Completing the square for H₆⁵⁺ as a piece of the simple cubic lattice

Nuclei 1–6, each of charge 1, are fixed at (0,0,0), (0,1,0), (0,1,1), (1,0,0), (1,0,1) and (1,1,1), in units of 1.5. An electron in ℝ³, at distances r₁, …, r₆ from them, has H = −½Δ − 1/r₁ − … − 1/r₆ in atomic units. We bound its ground energy E from below by an inequality that holds point by point.

Bounds are rounded outwards (lower ones down, upper ones up). Gaps, and the percentages of them closed, come from the printed numbers.

For any real vector field F, ‖∇ψ + Fψ‖² ≥ 0 shows that E is at least the infimum of W = V + ½div F − ½|F|², V being H's potential. With unit vectors uᵢ pointing away from the nuclei, div uᵢ = 2/rᵢ. So F = u₁ + u₂ + u₃ + u₄ + u₅ + u₆ cancels V exactly, but reaches |F| = 6 far away and proves only E ≥ −18.

The point group D₃d makes all 6 sites equivalent. The distances are
site | to 1 | to 2 | to 3 | to 4 | to 5 | to 6
1 | 0 | 1.5 | 2.12 | 1.5 | 2.12 | 2.60

Keep those cusps but let F = Σ fᵢuᵢ weaken with tᵢ = rᵢ/(rᵢ + 1.5). Then V + ½div F = Σ [(fᵢ − Zᵢ)/rᵢ + ½uᵢ·∇fᵢ], Zᵢ being the charges. Tuning the coefficients, and then searching among round ones nearby, gives
f₁ = 1 − 1.8t₁ − 2.7t₁² + 1.4t₁(t₂+t₄) + t₁(t₃+t₅) − 0.9t₁t₆,
and the others by symmetry. Far away every t is 1, so Σ fᵢ = 6×0.4 = 2.4 and W = −2.88. At some nearer points, in floating point, with W from the two rounded columns before it:
point | all tᵢ | all fᵢ | V + ½div F | ½F² | W
centroid | 0.46 0.46 0.46 0.46 0.46 0.46 | 0.42 0.42 0.42 0.42 0.42 0.42 | −3.787 | 0.000 | −3.787
midway 1–2 | 0.33 0.33 0.53 0.53 0.60 0.60 | 0.70 0.70 0.23 0.23 0.23 0.23 | −3.347 | 0.265 | −3.612
midway 1–3 | 0.41 0.41 0.41 0.55 0.55 0.55 | 0.54 0.52 0.54 0.26 0.29 0.26 | −3.478 | 0.282 | −3.760
1.5 beyond 1, seen from the centroid | 0.50 0.64 0.70 0.64 0.70 0.73 | 0.69 0.29 0.20 0.29 0.20 0.27 | −1.459 | 1.734 | −3.193
At a nucleus W stays finite, but can depend on the direction of approach: −3.38 ± 0.26 at 1. The lowest value that a search finds is −3.797, at the distances 0.29, 1.6, 2.4, 1.6, 2.4, 2.9 from the nuclei. Points prove nothing between them, so interval arithmetic covers space, up to symmetry, with about 40000 boxes, and proves W ≥ −3.8 in all of them and beyond. Hence E ≥ −3.8.

W is concave in the coefficients, so tuning them is a convex problem. The proved floors below come from unrounded coefficients, tuned with a penalty on their size and a margin far away to spare boxes; the last column is the optimum without those, on sample points and uncertified. If ten million boxes give no proof, the penalty is raised, and the table counts only the last try. Gaps are measured from the top of −3.67160 ≤ E ≤ −3.67061, which 19 Sturmian shells give in 2.8 s.
terms in fᵢ | coefficients | E ≥ | gap/(−E) | boxes | time | optimum
tᵢ | 1 | −5.41 | 47% | 1000 | 0.6 s | −5.37
up to tᵢ² | 2 | −5.38 | 47% | 1000 | 0.4 s | −5.32
up to tᵢ⁴ | 4 | −4.08 | 11% | 20000 | 0.7 s | −4.07
up to tᵢ², tᵢtⱼ | 5 | −3.79 | 3.3% | 50000 | 1.1 s | −3.77
up to tᵢ³, tᵢtⱼ | 6 | −3.717 | 1.3% | 800000 | 6.6 s | −3.716
up to tᵢ⁴, tᵢtⱼ, tᵢ²tⱼ, tᵢtⱼ² | 13 | −3.699 | 0.77% | 2000000 | 16 s | −3.692

From the optimum −5.32, two more powers of tᵢ close 76% of the gap, and the products tᵢtⱼ instead close 94%. In the second row, 96% of the optimum's Lagrange multipliers sit within 0.075 of {1–6}, where W swings over −4.54 ± 0.78 with the direction. With the products that swing is ± 0.25. Leaving out one product and its symmetric partners lowers the optimum −3.77 to −3.93 for t₁t₂ (1.5 apart), −3.84 for t₁t₃ (2.12 apart) and −3.80 for t₁t₆ (2.60 apart).